Random springs in a harmonic face-centred cubic lattice: the zero-point energy

Atoms of mass 1 on an infinite face-centred cubic lattice move in three dimensions. A spring along the unit vector d costs ½K(d·(x_i − x_j))², with K = 2 to first neighbours (6 springs per atom) and K = 1 to second neighbours (3 springs per atom). Independently, with probability 1/3, each spring has its stiffness multiplied by 1/4.
Bound the quantum ground-state energy per atom, e, with ħ = 1.

Bounds and ranges, including those in percent, are rounded outwards (lower ends down, upper ends up). Gaps and other percentages come from the printed bounds.

Let ξ = 1 or 1/4 be the factor on a spring's stiffness, so that ξ_k = ⟨ξᵏ⟩ = 3/4, 11/16, 43/64, 171/256. With D the force-constant matrix in mass-weighted coordinates, e = ½ tr √D per atom. This is 4.6204 to 4.6211 if every ξ = 1, and 2.3102 to 2.3106 if every ξ = 1/4. It is jointly concave in the ξ's and, as a trace norm, jointly convex in their square roots. By Jensen's inequality, the uniform crystal with ξ = 3/4 gives e ≤ 4.002, and that with ξ = 25/36 = ⟨√ξ⟩² gives e ≥ 3.850. The latter is also the energy of two pure domains, up to rounding.

At most μ₀ = 3 modes per atom can have ω > 0. The moments μ_k = tr Dᵏ per atom are sums over closed walks on the springs. Staying on one has the weight K(1/m_i + 1/m_j), and stepping to another at the same atom ±K/m times the cosine of their angle. Using one spring j times brings a factor ξ_j:
μ₁ = 30ξ₁ = 45/2
μ₂ = 108ξ₂ + 246ξ₁² = 1701/8
μ₃ = 408ξ₃ + 2628ξ₁ξ₂ + 1632ξ₁³ = 37083/16
μ₄ = 1584ξ₄ + 13152ξ₁ξ₃ + 6582ξ₂² + 36492ξ₁²ξ₂ + 8736ξ₁⁴ = 3542109/128

Now 2e sums ω over the modes, and μ_k sums ω²ᵏ. By Hölder's inequality, e ≤ ½√(μ₀μ₁) ≤ 4.1080 and e ≥ ½√(μ₁³/μ₂) ≥ 3.6596. Polynomials that are nonnegative for ω ≥ 0 and have no odd power beyond ω, summed over the modes, do better:
(ω − 2)²(ω − 4)²(ω² + 12ω + 44) = ω⁶ − 48ω⁴ + 1200ω² − 3456ω + 2816 ≥ 0, so 6912e ≤ 2816μ₀ + 1200μ₁ − 48μ₂ + μ₃, or e ≤ 3.9873.
ω(ω − 3)⁴(ω³ + 12ω² + 52.2ω + 86.4) = ω⁸ − 37.8ω⁶ + 567ω⁴ − 5103ω² + 6998.4ω ≥ 0, so 13996.8e ≥ 5103μ₁ − 567μ₂ + 37.8μ₃ − μ₄, or e ≥ 3.8719.

Such polynomials with n double roots need the moments up to μ_2n, and the best roots are Gauss nodes. The moments are exact, from an expansion in the fluctuations of ξ with the listed number of terms.
n | μ_2n/μ_(2n−1) | terms | e ≥ | e ≤ | gap/upper bound | seconds from n − 1 to n
2 | 11.9 | 5052 | 3.901 | 3.977 | 1.9% | 0.02
3 | 13.2 | 145476 | 3.9409 | 3.9636 | 0.57% | 0.4
In all, 3.9409 ≤ e ≤ 3.9636.

The random mixture lies 2.3% to 3.0% above two pure domains. At other probabilities, with n = 3:
probability | μ₁ | μ₂ | e ≥ | e ≤ | excess over domains
0.1 | 27.75 | 308.35875 | 4.4162 | 4.4353 | 0.5% to 1.1%
0.25 | 24.375 | 245.09 | 4.1158 | 4.1372 | 1.7% to 2.4%
0.5 | 18.75 | 153.46875 | 3.5719 | 3.5975 | 3.0% to 3.9%
0.75 | 13.125 | 79.148 | 2.9667 | 2.9936 | 2.7% to 3.7%
0.9 | 9.75 | 42.85875 | 2.5725 | 2.5956 | 1.2% to 2.2%